LiB⁷⁺ at a bond length of 0.4: a moment bootstrap for the energy, and which identities to add

An electron moves around two fixed nuclei on the z axis: A, of charge 5, at z = −0.2, and B, of charge 3, at z = 0.2. The boron nucleus is A, not B. The electron's distances are a from A and b from B. E is the ground-state energy. In atomic units, without the constant Coulomb energy between A and B,
  H = −∇²/2 + V, with V = −5/a − 3/b.
A large variational calculation gives E ≈ −20.4350 (computed), and the continuum starts at 0. The task is to prove a lower bound without a basis set.

The configurations are |a − b| ≤ 0.4 ≤ a + b. Let c = (a² + b² − 0.16)/(2ab), the cosine of the angle between the directions to A and B. The lowest state is unique and has no nodes, so it is a function of a and b. With Δ = ∇²,
  |∇a|² = 1, |∇b|² = 1, ∇a·∇b = c, Δa = 2/a, Δb = 2/b.

Let ψ be the lowest state, ⟨X⟩ the mean of X with weight |ψ|², and g = ∇ ln ψ. For any function f, ⟨f(H − E)⟩ = 0, which after integrating by parts reads
  ⟨f|g|²/2 + f(V − E) − Δf/4⟩ = 0.
For any vector field Y, integrating by parts gives
  ⟨Y·g + div Y/2⟩ = 0,
where div(h∇v) = ∇h·∇v + hΔv. Here Y and ∇f must stay bounded near the charges, have no jumps, and grow at most like a power, so that no boundary term is left. The bootstrap keeps a few of these identities, forgets that they come from a wave function, and allows any probability distribution of the configuration and of g that satisfies them. The bound is the lowest energy of any allowed distribution. An identity that this distribution already satisfies can't improve it alone. One that it violates may not either, if other distributions tie with it. To prove a bound, add the identities with multipliers, so that f and Y become sums. Completing the square in g gives
  ⟨f(V − E) − Δf/4 + div Y/2 − |Y|²/(2f)⟩ ≤ 0, provided that f ≥ 0.
So if the function in these brackets is nowhere negative with E₀ in place of E, then (E − E₀)⟨f⟩ ≥ 0, and E ≥ E₀. “Proved” means that this was verified rigorously for all configurations by Bernstein subdivision. Proved bounds are rounded down, and the gaps and their percentages come from the bounds and E as printed. Limits are for ε → 0⁺, and a vanishing probability can still add to a mean that is large there. The distributions are rounded, so they meet even the kept identities only to within about 3% of their terms.

Each round scans a list of 16 simple identities for single additions, taking each f with its matching Y. It also looks for groups, by adding all the identities up to some degree and, if they gain, dropping the least useful in turn. It sets aside additions that gain too little, are numerically doubtful, or would bring more than 6 new identities or 17 in all. Of the rest it keeps the one with the largest estimate of ln(old gap/new gap)/(n + 1), even if another has a better bound. Here n is the number of identities added, and the gap is to the computed E. Any other additions shown are picked afterwards, and only if their bounds are worse and don't nearly tie. The tests on the distributions also come afterwards, and play no part in the choice.

Start with (1), (2) and (3):
  (1) f = 1: ⟨|g|²⟩/2 − 5⟨1/a⟩ − 3⟨1/b⟩ − E = 0.
  (2) Y = ∇a: ⟨∇a·g⟩ + ⟨1/a⟩ = 0.
  (3) Y = ∇b: ⟨∇b·g⟩ + ⟨1/b⟩ = 0.
With f = 1 and Y = 5∇a + 3∇b, E ≥ −32 is proved, which leaves a gap of 12 to the computed E.
The allowed distribution with the lowest energy is about this one (computed), which no wave function has:
  probability 1 at a = 0.2, b = 0.6 (on the axis, on the side of A), with g = −5∇a − 3∇b
  probability 6.3ε at a = 0.4 + ε, b = ε (at B), with g = −5∇a − 3∇b
  probability 3ε at a = ε, b = 0.4 + ε (at A), with g = −5∇a − 3∇b

Round 1. Some of the candidate identities, tested on this distribution with E = −32:
  (4) f = b: ⟨b|g|²⟩/2 − ⟨1/b⟩/2 − 3 − 5⟨b/a⟩ − E⟨b⟩ = 0.
    Here the left side is 19.2 − 4.0 − 3.0 − 21.0 + 19.2 ≈ 10.4.
  (5) Y = b∇a: ⟨b∇a·g⟩ + ⟨b/a⟩ + ⟨c⟩/2 = 0.
    Here the left side is −4.80 + 4.20 + 0.50 ≈ −0.10.
  (6) Y = b∇b: ⟨b∇b·g⟩ + 3/2 = 0.
    Here the left side is −4.80 + 1.50 ≈ −3.30.
  (7) Y = a∇a: ⟨a∇a·g⟩ + 3/2 = 0.
    Here the left side is −1.60 + 1.50 ≈ −0.10.
  (8) f = ab: ⟨ab|g|²⟩/2 − ⟨a/b⟩/2 − ⟨b/a⟩/2 − 3⟨a⟩ − 5⟨b⟩ − ⟨c⟩/2 − E⟨ab⟩ = 0.
    Here the left side is 3.84 − 1.43 − 2.10 − 0.60 − 3.00 − 0.50 + 3.84 ≈ 0.05.
  (9) Y = ab∇a: ⟨ab∇a·g⟩ + 3⟨b⟩/2 + ⟨ac⟩/2 = 0.
    Here the left side is −0.960 + 0.900 + 0.100 ≈ 0.040.
  (10) Y = ab∇b: ⟨ab∇b·g⟩ + 3⟨a⟩/2 + ⟨bc⟩/2 = 0.
    Here the left side is −0.960 + 0.300 + 0.300 ≈ −0.360.
  (11) f = a: ⟨a|g|²⟩/2 − ⟨1/a⟩/2 − 5 − 3⟨a/b⟩ − E⟨a⟩ = 0.
    Here the left side is 6.40 − 4.00 − 5.00 − 8.56 + 6.40 ≈ −4.76.
  (12) Y = a∇b: ⟨a∇b·g⟩ + ⟨a/b⟩ + ⟨c⟩/2 = 0.
    Here the left side is −1.60 + 2.85 + 0.50 ≈ 1.75.
Adding identities to those kept so far would give (computed):
  (4), (5), (6) and (7): E ≥ −20.9
  (8), (9) and (10): no gain (meaning under about 1% of what is left to gain)
  (7), (11) and (12): E ≥ −23.1
Keep (4), (5), (6) and (7). Leaving one of them out would give, for example (computed):
  (4), (5) and (7) alone: E ≥ −22.4
  (4), (5) and (6) alone: E ≥ −22.6
With f = 1 + 1.64b and Y = (1.92 − 1.6a + 16b)∇a + (4.33 − 3.8b)∇b, E ≥ −20.97 is proved, which leaves a gap of 0.54.
The allowed distribution with the lowest energy is about this one (computed), which no wave function has:
  probability 0.65 at a = 0.248, b = 0.474 (on the side of A), with g = −5.12∇a − 1.4∇b
  probability 0.29 at a = 0.41, b = 0.137 (on the side of B), with g = −2.82∇a − 3.11∇b
  probability 0.06 at a = 0.035, b = 0.365 (between A and B, on the side of A), with g = −4.82∇a − 1.84∇b
  probability 0.019ε at a = 1/ε, b = 1/ε + 0.4 (far away, on the axis, on the side of A), with g = −8.78∇a + 2.3∇b

Round 2. Some of the candidate identities, tested on this distribution with E = −20.97:
  (12) as above.
    Here the left side is −1.24 + 1.21 + 0.18 ≈ 0.15.
  (8) as above.
    Here the left side tends to +∞.
  (10) as above.
    Here the left side tends to −∞.
  (9) as above.
    Here the left side tends to −∞.
Adding identities to those kept so far would give (computed):
  (8), (9), (10) and (12): E ≥ −20.64
  (12): E ≥ −20.90
Keep (8), (9), (10) and (12). Leaving one of them out would give, for example (computed):
  (8), (10) and (12) alone: E ≥ −20.81
  (8), (9) and (10) alone: E ≥ −20.94
  (8), (9) and (12) alone: E ≥ −20.82
With f = 1 + 0.288b + 0.15ab and Y = (3.849 − 3.9a + 4.5b + 6.1ab)∇a + (1.63 + 4.3a − 1.1b − 7ab)∇b, E ≥ −20.66 is proved, which leaves a gap of 0.23.
The allowed distribution with the lowest energy is left out, because once rounded it would make an addition that gains look useless.

Round 3. Some of the candidate identities:
  (13) f = ab²: ⟨ab²|g|²⟩/2 − 3⟨a⟩/2 − ⟨b²/a⟩/2 − 3⟨ab⟩ − 5⟨b²⟩ − ⟨bc⟩ − E⟨ab²⟩ = 0.
  (14) Y = ab²∇a: ⟨ab²∇a·g⟩ + 3⟨b²⟩/2 + ⟨abc⟩ = 0.
  (15) Y = ab²∇b: ⟨ab²∇b·g⟩ + 2⟨ab⟩ + ⟨b²c⟩/2 = 0.
Adding identities to those kept so far would give (computed):
  (13), (14) and (15): E ≥ −20.548
  (11): E ≥ −20.637
Keep (13), (14) and (15). Leaving one of them out would give, for example (computed):
  (13) and (14) alone: E ≥ −20.600
  (13) and (15) alone: E ≥ −20.557
With f = 1 + 0.41b − 2.2ab + 2.19ab² and Y = (3.5697 − 3a + 5b − 5ab + 6ab²)∇a + (1.868 + 2.4a − 1.45b − 7.8ab + 8ab²)∇b, E ≥ −20.552 is proved, which leaves a gap of 0.12.
The allowed distribution with the lowest energy is about this one (computed), which no wave function has:
  probability 0.472 at a = 0.132, b = 0.414 (on the side of A), with g = −4.65∇a − 1.2∇b
  probability 0.21 at a = 0.633, b = 0.439 (on the side of B), with g = −3.84∇a − 1.87∇b
  probability 0.14 at a = 0.34, b = 0.11 (on the side of B), with g = −3.02∇a − 2.33∇b
  probability 0.14 at a = 0.355, b = 0.56 (on the side of A), with g = −4.81∇a − 1.2∇b
  probability 0.038 at a = 0.43, b = 0.83 (on the axis, on the side of A), with g = −5.33∇a − 1.1∇b
  probability 0.0034ε³ at a = 1/ε + 0.4, b = 1/ε (far away, on the axis, on the side of B), with g = −2.74∇a − 3.65∇b

Round 4. Some of the candidate identities, tested on this distribution with E = −20.552:
  (11) as above.
    Here the left side is 4.12 − 2.40 − 5.00 − 2.98 + 6.35 ≈ 0.09.
  (16) Y = b³∇a: ⟨b³∇a·g⟩ + ⟨b³/a⟩ + 3⟨b²c⟩/2 = 0.
    Here the left side is −0.561 + 0.402 + 0.164 ≈ 0.005.
Adding identities to those kept so far would give (computed):
  (11): E ≥ −20.508
  (16): no gain
Keep (11). With f = 1 + 0.47a + 0.531b − 3.06ab + 2.5ab² and Y = (3.808 − 1.86a + 5.24b − 6ab + 6ab²)∇a + (1.8496 + 3.5a − 1.12b − 11.6ab + 10ab²)∇b, E ≥ −20.511 is proved, which leaves a gap of 0.076.
One more round was tried, but did not end in a better proved bound.

With 15 identities, the gap is 0.66% of the first one, and 0.37% of the binding energy.